Bounds on the spin states of a ligand-centred triangle of three spin-1/2 ions, with an extra electron

The cluster has five orbitals and eight electrons, with model parameters in eV:
- ions A, B and C: orbital d₁ at ε = −1; U = 5
- ligand L: orbitals x and y at ε = 0; no interaction
Each atom has Σ εᵢnᵢ + U Σ nᵢ↑nᵢ↓. The hopping −t Σσ (c†ᵢσ cⱼσ + h.c.) has t = 1.5 for A(d₁)–L(x); t = −0.75 for B(d₁)–L(x) and C(d₁)–L(x); t = 1.3 for B(d₁)–L(y); t = −1.3 for C(d₁)–L(y).

E(S) is this finite model's lowest energy with total spin S, measured from 1 eV, the rounded minimum without hopping. Which spin is lowest, and how much of the Hilbert space does a proof need?

Bounds are rounded outwards (lower ones down, upper ones up, after a tiny safety margin that can shift even round values). Unless stated otherwise, differences and percentages come from the printed numbers, and those marked ≤ are rounded up.

Write n(s) for an atom with n electrons and spin s. The atomic multiplets used below are
- A, B and C: 0(0) at 0; 1(1/2) at −1; 2(0) at 3
- L: 0 for any filling

Sort the states of spin S into classes by the multiplet on each atom, merging classes that differ by a symmetry of the bond pattern. If a state's parts have lengths xₖ, then ⟨H⟩ ≥ Σ fₖxₖ² − 2Σ τₖₗxₖxₗ, where fₖ is class k's atomic energy and τₖₗ, for l < k, is the norm of the hopping between two classes. So this comparison matrix's lowest eigenvalue bounds E(S) from below. The matrix has four classes for S = 0 and three classes for S = 1.

class | A B C L | f | τ to earlier rows, S = 0 | τ to earlier rows, S = 1 | x² at the bound, S = 1 | true weight
1 | 2(0) 1(1/2) 1(1/2) 4(0) | 0 | – | – | 0.754 | 0.754
2 | 2(0) 2(0) 1(1/2) 3(1/2) | 4 | 2.37 to 1 | 2.60 to 1 | 0.229 | 0.229
3 | 2(0) 2(0) 0(0) 4(0) | 5 | 2.12 to 2 | no such state | – | –
4 | 2(0) 2(0) 2(0) 2(0) | 8 | 2.60 to 2 | no such state | – | –
5 | 2(0) 2(0) 2(0) 2(1) | 8 | no such state | 2.60 to 2 | 0.017 | 0.017

With their entries unrounded, the matrices' lowest eigenvalues are at least −1.4111 and −1.4324. Next, keep all states below a cut in f. Alone they give an upper bound. Keeping their coupling to the rest, whose own block is replaced by floors from its comparison matrix, gives a lower bound. For S = 1 the cuts keep 3 and 9 of 10 states. The last row is a verified diagonalization, and the others took 0.04 s in all.

method | E(0) | E(1)
classes by charge alone | ≥ −1.412 | ≥ −1.433
classes by multiplet | ≥ −1.412 | ≥ −1.433
cut at 1 eV | [−1.412, 0.001] | [−1.433, 0.001]
cut at 6 eV | [−1.244, −1.118] | [−1.433, −1.279]
all states | [−1.2433, −1.2432] | [−1.4324, −1.4323]

For S = 1 the multiplet bound is tight to 10⁻⁶ eV before rounding. The ground state is a triplet, and the singlet is 189.0 to 189.2 meV higher. Given its upper bound, the rows down to classes by charge alone already exclude the other spin shown.

With every hopping scaled, the bound by multiplet and a numerical eigenvector give these brackets.

factor | E(0) | E(1) | width/|E(1)|
0.25 | [−0.0884, −0.0871] | [−0.10419, −0.10418] | ≤0.01%
0.5 | [−0.357, −0.339] | [−0.40199, −0.40198] | ≤0.01%
1.5 | [−2.953, −2.516] | [−2.81158, −2.81157] | ≤0.01%
2 | [−4.734, −4.008] | [−4.36900, −4.36899] | ≤0.01%